Quantum bond vibrations in a C₂₈H₁₆ skeleton with seven six-membered rings

In a Su–Schrieffer–Heeger model without Coulomb terms, 28 π electrons in all, each of spin ½, move on 28 carbon atoms, bonded along 1–2–3–4–5–6–7–8–9–10–1, 2–28–27–26–4, 3–8, 5–23–24–25–26, 6–14–13–12–11–7, 12–18–17–16–15–13, 16–22–21–20–19–17. The one-electron matrix h has −t on each of the 34 bonds, and each t is the coordinate of its own untruncated oscillator, with the potential (t − 1)²/κ and the quantum ω. In units of an unstrained bond's hopping, κ = 0.8 and ω = 0.1. Enclose the ground energy E, counted from the free oscillators' zero-point energy.

Bounds are rounded outwards (lower ones down, upper ones up), and both terms of a bond's energy are rounded so as to lower it. The tables' gaps come from the printed numbers.

At t = 1, det(x + h) = (x − 1)²(x + 1)²(x¹² − 6x¹¹ + 2x¹⁰ + 48x⁹ − 68x⁸ − 120x⁷ + 249x⁶ + 98x⁵ − 336x⁴ + 2x³ + 168x² − 14x − 21)(x¹² + 6x¹¹ + 2x¹⁰ − 48x⁹ − 68x⁸ + 120x⁷ + 249x⁶ − 98x⁵ − 336x⁴ − 2x³ + 168x² + 14x − 21). The occupied Hückel levels are −2.613, −2.385, −2.069, −2.016, −1.714, −1.458, −1.368, −1.271, −1.241, −1.000, −1.000, −0.805, −0.519, −0.359, which give −39.636. A Lewis structure that doubles 1–10, 2–28, 3–4, 5–23, 6–14, 7–11, 8–9, 12–18, 13–15, 16–22, 17–19, 20–21, 24–25, 26–27, at t = 1.8, gives E ≤ −14·2.8 = −39.2.

At any geometry the electrons' energy is at least −tr|X|, with X = h − μ, and tr|X| ≤ tr(A + XA⁻¹X)/2 for every matrix A > 0. That is quadratic in the t's, so H lies above a set of softened harmonic oscillators. For μ = 0 and a diagonal A, each atom adds −A/2. A bond gains −ct², with c the mean of 1/A on its two atoms, and its ground energy is −c/(1 − κc) + (ω/2)(√(1 − κc) − 1).
A = 2.4, as in McClelland's bound, gives E ≥ −28·1.2 − 34(0.625 + 0.0092) = −55.1628. Better, take A = 2.2 on the 16 atoms with two bonds and 2.6 on the twelve atoms with three bonds:
eight bonds of type 2–2: c = 5/11, 1 − κc = 7/11, energy −0.7143 − 0.0102
16 bonds of type 2–3: c = 60/143, 1 − κc = 95/143, energy −0.6316 − 0.0093
ten bonds of type 3–3: c = 5/13, 1 − κc = 9/13, energy −0.5556 − 0.0084
So E ≥ −(16·2.2 + 12·2.6)/2 − 8·0.7245 − 16·0.6409 − 10·0.564 = −54.8904.

From above, relaxing the bonds to t = 1 + κp, with p the bond order, moves the levels to −3.75, −3.47, −3.02, −2.99, −2.50, −2.17, −2.09, −1.86, −1.85, −1.50, −1.43, −1.21, −0.87, −0.64, at an elastic cost of 9.551. From the unrounded levels, that determinant gives E ≤ −49.131, and mixing in states with one phonon and one electron–hole pair gives E ≤ −49.248 (40 ms). The unrounded levels' HOMO–LUMO gap goes from 0.717 to 1.276. The tables give upper minus lower bound relative to the upper bound's gain over Hückel, here 9.612. The choice A = |X|, with μ at the Fermi level, makes the inequality exact at one geometry. At the relaxed one its diagonal is 1.95, 2.30, 2.25, 2.25, 2.26, 2.26, 2.26, 2.26, 1.95, 2.05, 1.88, 2.32, 2.32, 1.88, 1.85, 2.31, 2.31, 1.85, 1.96, 2.02, 2.02, 1.96, 1.95, 2.05, 1.95, 2.30, 1.98, 1.98. The first two rows are worked above, and each later bound is a separate certificate with a full matrix A.
A | E ≥ | gap
a number | −55.1628 | 62%
by number of bonds | −54.8904 | 59%
|X| with every t ≈ 1.47 | −49.878 | 6.6%
|X| at the relaxed geometry | −49.612 | 3.8%
optimized (10 ms) | −49.606 | 3.7%

At the relaxed geometry the comparison potential touches the true one and is convex, so for classical nuclei that geometry is the global minimum (to 10⁻⁶ in energy). The optimized A leaves frequencies of 0.59 to 0.83 times ω. Against the determinant it loses 0.475, 1.3% of that in the potential's minimum and 98.7% in zero-point energy, while the phonon admixture gains 0.117. Uncertified:
bonds | Hückel p | relaxed t | mean t in the lower bound
1–2, 25–26 | 0.58 | 1.47 | 1.46
1–10, 24–25 | 0.69 | 1.56 | 1.55
2–3, 4–26 | 0.54 | 1.45 | 1.44
2–28, 26–27 | 0.51 | 1.37 | 1.37
3–4 | 0.50 | 1.37 | 1.38
3–8, 4–5 | 0.54 | 1.44 | 1.43
5–6, 7–8 | 0.42 | 1.29 | 1.30
5–23, 8–9 | 0.63 | 1.52 | 1.51
6–7 | 0.50 | 1.38 | 1.38
6–14, 7–11 | 0.67 | 1.58 | 1.56
9–10, 23–24 | 0.65 | 1.51 | 1.51
11–12, 13–14 | 0.55 | 1.42 | 1.42
12–13 | 0.47 | 1.38 | 1.38
12–18, 13–15 | 0.60 | 1.49 | 1.48
15–16, 17–18 | 0.61 | 1.50 | 1.49
16–17 | 0.48 | 1.39 | 1.39
16–22, 17–19 | 0.54 | 1.39 | 1.40
19–20, 21–22 | 0.74 | 1.63 | 1.61
20–21 | 0.59 | 1.42 | 1.43
27–28 | 0.77 | 1.65 | 1.64

one change | range of relaxed t | E ≥, relaxed A | E ≥, optimized A | E ≤ | gap
ω = 0.03 | as above | −49.276 | −49.276 | −49.168 | 1.1%
ω = 0.3 | as above | −50.572 | −50.519 | −49.445 | 11%
ω = 0.5 | as above | −51.531 | −51.396 | −49.610 | 18%
ω = 1 | as above | −53.930 | −53.465 | −49.936 | 34%
κ = 0.1 | 1.04 to 1.08 | −40.893 | −40.893 | −40.837 | 4.7%
κ = 0.2 | 1.08 to 1.16 | −42.145 | −42.145 | −42.038 | 4.5%
κ = 0.3 | 1.12 to 1.24 | −43.395 | −43.393 | −43.239 | 4.3%
κ = 1.2 | 1.41 to 2.00 | −54.572 | −54.562 | −54.071 | 3.4%
κ = 1.5 | 1.48 to 2.28 | −58.295 | −58.281 | −57.703 | 3.2%